How low can the lattice energy of rigid-ion CeNBr be, over all crystal structures?

Ions are modelled as classical hard spheres with central point charges: Ce⁴⁺ of radius 0.95 Å, N³⁻ of radius 1.45 Å and Br⁻ of radius 1.95 Å. Two ions that don't overlap have the energy Z_i Z_j/r, with r in Å, so the unit is e²/(4πε₀ Å), about 14.4 eV. The radii only define a model, which needn't reproduce a real compound. Bound E₀, the infimum of the Ewald energy per formula unit over all periodic arrangements with the composition CeNBr, at any density and with any cell.

Bounds are rounded outwards (lower ones down, upper ones up). Gaps come from the printed bounds.

Onsager spreads each charge over its ion's surface. By Newton's theorem no pair energy changes, and the total with the self-energies Z²/(2R) is a nonnegative field energy. So E₀ ≥ −(16/0.95 + 9/1.45 + 1/1.95)/2 ≈ −(16.8421 + 6.2069 + 0.5128)/2 ≥ −11.79. Shells of like sign may overlap, since that only lowers their repulsion. So the cations' shells can grow by δ if the anions' shrink by δ. The best δ solves 16/(0.95 + δ)² = 9/(1.45 − δ)² + 1/(1.95 − δ)², and δ = 0.41 gives E₀ ≥ −(16/1.36 + 9/1.04 + 1/1.54)/2 ≈ −(11.7647 + 8.6538 + 0.6494)/2 ≥ −10.54.

The contact distances are Ce–Ce 1.9, Ce–N 2.4, Ce–Br 2.9, N–N 2.9, N–Br 3.4, Br–Br 3.9, and the radius ratios are 0.66 and 0.49. Each structure type (or its antitype) below has its free parameters tuned within a range and is shrunk until ions touch. Only the nearest shells are listed.
type | N around Ce | Br around Ce | touching, to 0.5% | volume (Å³) | E, at most
PbFCl (c/a = 1.71) | 4 at 2.40, 8 at 5.02 | 5 at 3.52–3.54, 1 at 3.99 | Ce–N, N–Br, Br–Br | 73.2 | −8.501
half-Heusler | 4 at 2.94, 12 at 5.64 | 4 at 2.94, 12 at 5.64 | N–Br | 78.6 | −7.359
The first is P4/nmm (origin choice 1) with a = 4.409 and c/a = 1.707, Ce at (0, 1/2, 0.126), N at (0, 0, 0), Br at (0, 1/2, 0.656).
The PbFCl type lies 2.039 above the better smearing bound. No shells overlap in it, so all of that is field energy.

More generally, replace each pair energy by a smooth h_ij(r) that is no larger beyond contact. If the matrix of Fourier transforms ĥ_ij(k) is positive semidefinite, the sum of h over all pairs and self-pairs is a sum of squares over k, so E₀ ≥ −[h_CeCe(0) + h_NN(0) + h_BrBr(0)]/2. A semidefinite program takes h_ij as a Gaussian-smoothed pair energy plus a polynomial in r² times a Gaussian, and interval arithmetic verifies it. Its dual is the relaxed optimum, a set of neighbour shells (uncertified, and counted only above 0.02 neighbours) that no crystal need have. Gaps are relative to the best lattice energy found.
method | N touching Ce | Br touching Ce | h_CeCe(0), h_NN(0), h_BrBr(0) | lower bound | gap | seconds (per Gaussian width)
ionic radii | – | – | 16.842, 6.207, 0.513 | −11.79 | 39% | –
shifted radii | – | – | 11.765, 8.654, 0.649 | −10.54 | 24% | –
degree 3 | 7.38 | 2.24 | 10.541, 7.967, 0.635 | −9.58 | 13% | 1.2
degree 7 | 6.69 | 1.88 | 9.4869, 8.5940, 0.6473 | −9.365 | 10% | 2.1
degree 15 | 6.59 | 1.74 | 9.47005, 8.57128, 0.63869 | −9.341 | 9.9% | 3.7
degree 23 | 6.59 | 1.74 | 9.4698, 8.5701, 0.6384 | −9.340 | 9.9% | 5.6
So −9.340 ≤ E₀ ≤ −8.501.

nearest shells | relaxed optimum | PbFCl type
Ce around Ce | 12.6 at 3.60, 6.32 at 5.34 | 4 at 3.65, 4 at 4.41
N around Ce | 6.59 at 2.40, 6.24 at 4.11 | 4 at 2.40, 8 at 5.02
Br around Ce | 1.74 at 2.90, 1.14 at 4.71 | 5 at 3.52–3.54, 1 at 3.99
N around N | 9.88 at 2.90, 17.5 at 4.51 | 4 at 3.12, 4 at 4.41
Br around N | 2.45 at 3.40, 4.35 at 5.06 | 4 at 3.40, 4 at 5.41
Br around Br | 3.24 at 6.77, 2.65 at 7.87 | 4 at 3.90, 4 at 4.41
Without the hard cores between like charges, the bound falls to −9.415, and the optimum has N–N pairs at 2.76 and N–Br pairs at 3.37.